A wire with nine sharp bends

A hard-walled strip of width 1 has mitred corners. Its centre line comes from infinity, turns 150° left at A, runs 3, turns 105° right at B, runs 2, turns 60° right at C, runs 3, turns 60° left at D, runs 1.5, turns 60° left at E, runs 3, turns 30° right at F, runs 2, turns 60° right at G, runs 1.5, turns 120° left at H, runs 4, turns 150° right at I, and goes on for ever. Bound the eigenvalues λₙ of −∇² below the continuum's edge π².

Bounds are rounded outwards (lower ones down, upper ones up), and the sector's radius is rounded down. Gaps and binding energies come from the printed numbers.

A 30° sector of radius 3.863 fits into the outer corner at A, out to the inner corner. The first zero of J₆ is below 9.937, so λ₁ ≤ (9.937/3.863)² ≤ 6.618, which is already below the edge.

Let the two leads start 1/4 beyond the first and last inner corners. Cut each lead off. A hard wall at the cut raises the levels. A Robin wall with the coefficient κ = √(t − ε), where t is that lead's threshold, can only lower any level that lies below the energy ε. With ε at the edge, finite elements (Lehmann–Goerisch from below, Ritz from above) bracket the count:

lead kept, in widths | Robin levels ≥ | hard levels ≤ | count | time
0 | 5.635, 5.648, 7.861, 8.705, 9.545, 9.981 | 6.001, 6.018, 7.864, 8.709, 9.547, 9.990 | 5 | 1.6 s
1/2 | 5.784, 5.797, 7.861, 8.704, 9.545, 9.979 | 5.841, 5.855, 7.864, 8.709, 9.547, 9.989 | 5 | 1.5 s
3/2 | 5.807, 5.821, 7.861, 8.705, 9.545, 9.979 | 5.817, 5.832, 7.864, 8.709, 9.547, 9.988 | 5 | 1.3 s

Putting ε at each level gives the lower bounds below, and trial tails that decay at the rate κ give the upper ones. Binding is the edge minus the upper bound.

n | κ | lower | upper | binding/edge | gap/binding
1 | 2.013 | 5.8077 | 5.8146 | 41.1% | 0.17%
2 | 2.009 | 5.8217 | 5.8289 | 40.9% | 0.18%
3 | 1.416 | 7.86227 | 7.86327 | 20.3% | 0.050%
4 | 1.077 | 8.7056 | 8.7079 | 11.8% | 0.20%
5 | 0.5684 | 9.54572 | 9.54637 | 3.28% | 0.20%

So exactly five levels lie below the edge. By the same method, a lone bend has its lowest level in [9.8597, 9.8599] at 30°, [9.7195, 9.7199] at 60°, [8.6429, 8.6454] at 105°, [7.9131, 7.9186] at 120° and [5.8233, 5.8309] at 150°. So by the upper bounds λ₁ binds 1.00 times as strongly as the sharpest bend alone. The table gives the trial probabilities (uncertified).

n | AB | BC | CD | DE | EF | FG | GH | HI | both ends
1 | 50.3% | 0.4% | <0.1% | <0.1% | <0.1% | <0.1% | <0.1% | <0.1% | 49.3%
2 | <0.1% | <0.1% | <0.1% | <0.1% | <0.1% | <0.1% | <0.1% | 50.1% | 49.9%
3 | <0.1% | <0.1% | <0.1% | <0.1% | <0.1% | 3.9% | 49.0% | 46.8% | 0.3%
4 | 42.1% | 51.8% | 2.9% | <0.1% | <0.1% | <0.1% | <0.1% | <0.1% | 3.2%
5 | 0.5% | 0.8% | 28.8% | 40.6% | 28.0% | 1.1% | <0.1% | 0.1% | 0.1%